A particle in a wavy disc with the harmonics 1, 4 and 6

A hard wall follows (0.8ρ cos t, ρ sin t), with ρ = 1 + 0.15 cos t − 0.1 cos 4t − 0.02 cos 6t. Bound the lowest eigenvalue λ of the continuum −∇² inside.

Bounds, including those on the sums u and v, are rounded outwards (lower ones down, upper ones up). Percentages come from the printed bounds.

The area is 0.81316π, so Faber–Krahn gives λ ≥ 7.111. In polar coordinates, these two sums solve −∇²ψ = k²ψ exactly, for k = 2.7 and 2.84:

u = J₀(2.7r) + 0.37 J₁(2.7r) cos θ − 0.44 J₂(2.7r) cos 2θ + 0.17 J₃(2.7r) cos 3θ − 2.3 J₄(2.7r) cos 4θ + 2.5 J₅(2.7r) cos 5θ − 7.1 J₆(2.7r) cos 6θ
v = J₀(2.84r) + 0.44 J₁(2.84r) cos θ − 0.48 J₂(2.84r) cos 2θ + 0.12 J₃(2.84r) cos 3θ − 1.8 J₄(2.84r) cos 4θ + 1.7 J₅(2.84r) cos 5θ − 4.9 J₆(2.84r) cos 6θ

Along the part of the wall that symmetry doesn't repeat, with each term rounded to four decimals and left out if that gives zero:

t | r, θ | u on the wall | v on the wall
0° | 0.824, 0.0° | 0.0966 + 0.2044 − 0.1760 + 0.0283 − 0.1140 + 0.0288 − 0.0156 = 0.0525 | 0.0340 + 0.2343 − 0.2021 + 0.0225 − 0.1062 + 0.0246 − 0.0143 = −0.0072
15° | 0.892, 18.5° | −0.0022 + 0.1818 − 0.1519 + 0.0192 − 0.0411 − 0.0019 + 0.0088 = 0.0127 | −0.0652 + 0.2038 − 0.1727 + 0.0151 − 0.0381 − 0.0016 + 0.0080 = −0.0507
30° | 1.025, 35.8° | −0.1718 + 0.1261 − 0.0659 − 0.0136 + 0.1896 − 0.0763 + 0.0430 = 0.0311 | −0.2286 + 0.1325 − 0.0732 − 0.0106 + 0.1738 − 0.0644 + 0.0390 = −0.0315
45° | 1.092, 51.3° | −0.2422 + 0.0827 + 0.0468 − 0.0458 + 0.2604 − 0.0230 − 0.0455 = 0.0334 | −0.2926 + 0.0825 + 0.0512 − 0.0352 + 0.2372 − 0.0193 − 0.0411 = −0.0173
60° | 1.054, 65.2° | −0.2036 + 0.0612 + 0.1371 − 0.0460 + 0.0411 + 0.0713 − 0.0521 = 0.0090 | −0.2579 + 0.0630 + 0.1512 − 0.0356 + 0.0376 + 0.0601 − 0.0472 = −0.0288
75° | 0.977, 77.9° | −0.1142 + 0.0357 + 0.1859 − 0.0244 − 0.1344 + 0.0538 + 0.0121 = 0.0145 | −0.1744 + 0.0386 + 0.2083 − 0.0190 − 0.1238 + 0.0456 + 0.0110 = −0.0137
90° | 0.920, 90.0° | −0.0404 + 0.1953 − 0.1661 + 0.0289 = 0.0177 | −0.1028 + 0.2210 − 0.1537 + 0.0264 = −0.0091
105° | 0.900, 102.1° | −0.0132 − 0.0398 + 0.1749 + 0.0205 − 0.1025 − 0.0374 + 0.0077 = 0.0102 | −0.0760 − 0.0445 + 0.1986 + 0.0161 − 0.0950 − 0.0319 + 0.0070 = −0.0257
120° | 0.911, 114.8° | −0.0282 − 0.0786 + 0.1256 + 0.0342 + 0.0256 − 0.0376 − 0.0234 = 0.0176 | −0.0908 − 0.0875 + 0.1424 + 0.0269 + 0.0237 − 0.0320 − 0.0214 = −0.0387
135° | 0.900, 128.7° | −0.0131 − 0.1187 + 0.0421 + 0.0311 + 0.1394 + 0.0099 − 0.0158 = 0.0749 | −0.0759 − 0.1327 + 0.0478 + 0.0245 + 0.1292 + 0.0084 − 0.0144 = −0.0131
150° | 0.803, 144.2° | 0.1278 − 0.1681 − 0.0539 + 0.0080 + 0.0835 + 0.0256 + 0.0111 = 0.0340 | 0.0658 − 0.1938 − 0.0621 + 0.0064 + 0.0780 + 0.0219 + 0.0102 = −0.0736
165° | 0.656, 161.5° | 0.3566 − 0.2038 − 0.1051 − 0.0091 − 0.0138 + 0.0004 + 0.0015 = 0.0267 | 0.3031 − 0.2427 − 0.1231 − 0.0073 − 0.0130 + 0.0004 + 0.0014 = −0.0812
180° | 0.584, 180.0° | 0.4686 − 0.2100 − 0.1105 − 0.0119 − 0.0327 − 0.0057 − 0.0022 = 0.0956 | 0.4219 − 0.2530 − 0.1303 − 0.0096 − 0.0309 − 0.0049 − 0.0020 = −0.0088

A fine grid with a bound on the second derivative proves u ≥ 0.0055 and v ≤ −0.0071 on the whole wall. As v(0) = 1, a nodal domain of v lies inside, so λ ≤ 2.84² = 8.0656. If u were negative somewhere inside, that nodal domain would have the level 2.7², and so by Faber–Krahn an area of at least 0.7933π. For r ≤ 0.15, |Jₘ(x)| ≤ (x/2)ᵐ/m! gives u ≥ J₀(0.405) − 0.085 > 0. The remaining area 0.79066π is too small. So u is positive, and by Barta λ ≥ 2.7² = 7.29. Linear programs for the coefficients, which must leave a margin for the gaps in the grid, give:

highest order | lower | upper | gap/upper | time
0 | 4.8 | 17.0 | 72% | 0.1 s
1 | 5.7 | 11.4 | 50% | 0.3 s
2 | 6.02 | 9.17 | 34% | 0.3 s
4 | 7.15 | 8.16 | 12% | 0.4 s
7 | 7.38 | 7.94 | 7.1% | 0.6 s
11 | 7.53 | 7.76 | 3.0% | 0.7 s
17 | 7.598 | 7.699 | 1.3% | 1.2 s

The best lower bound, 7.598, beats Faber–Krahn by 6.8%.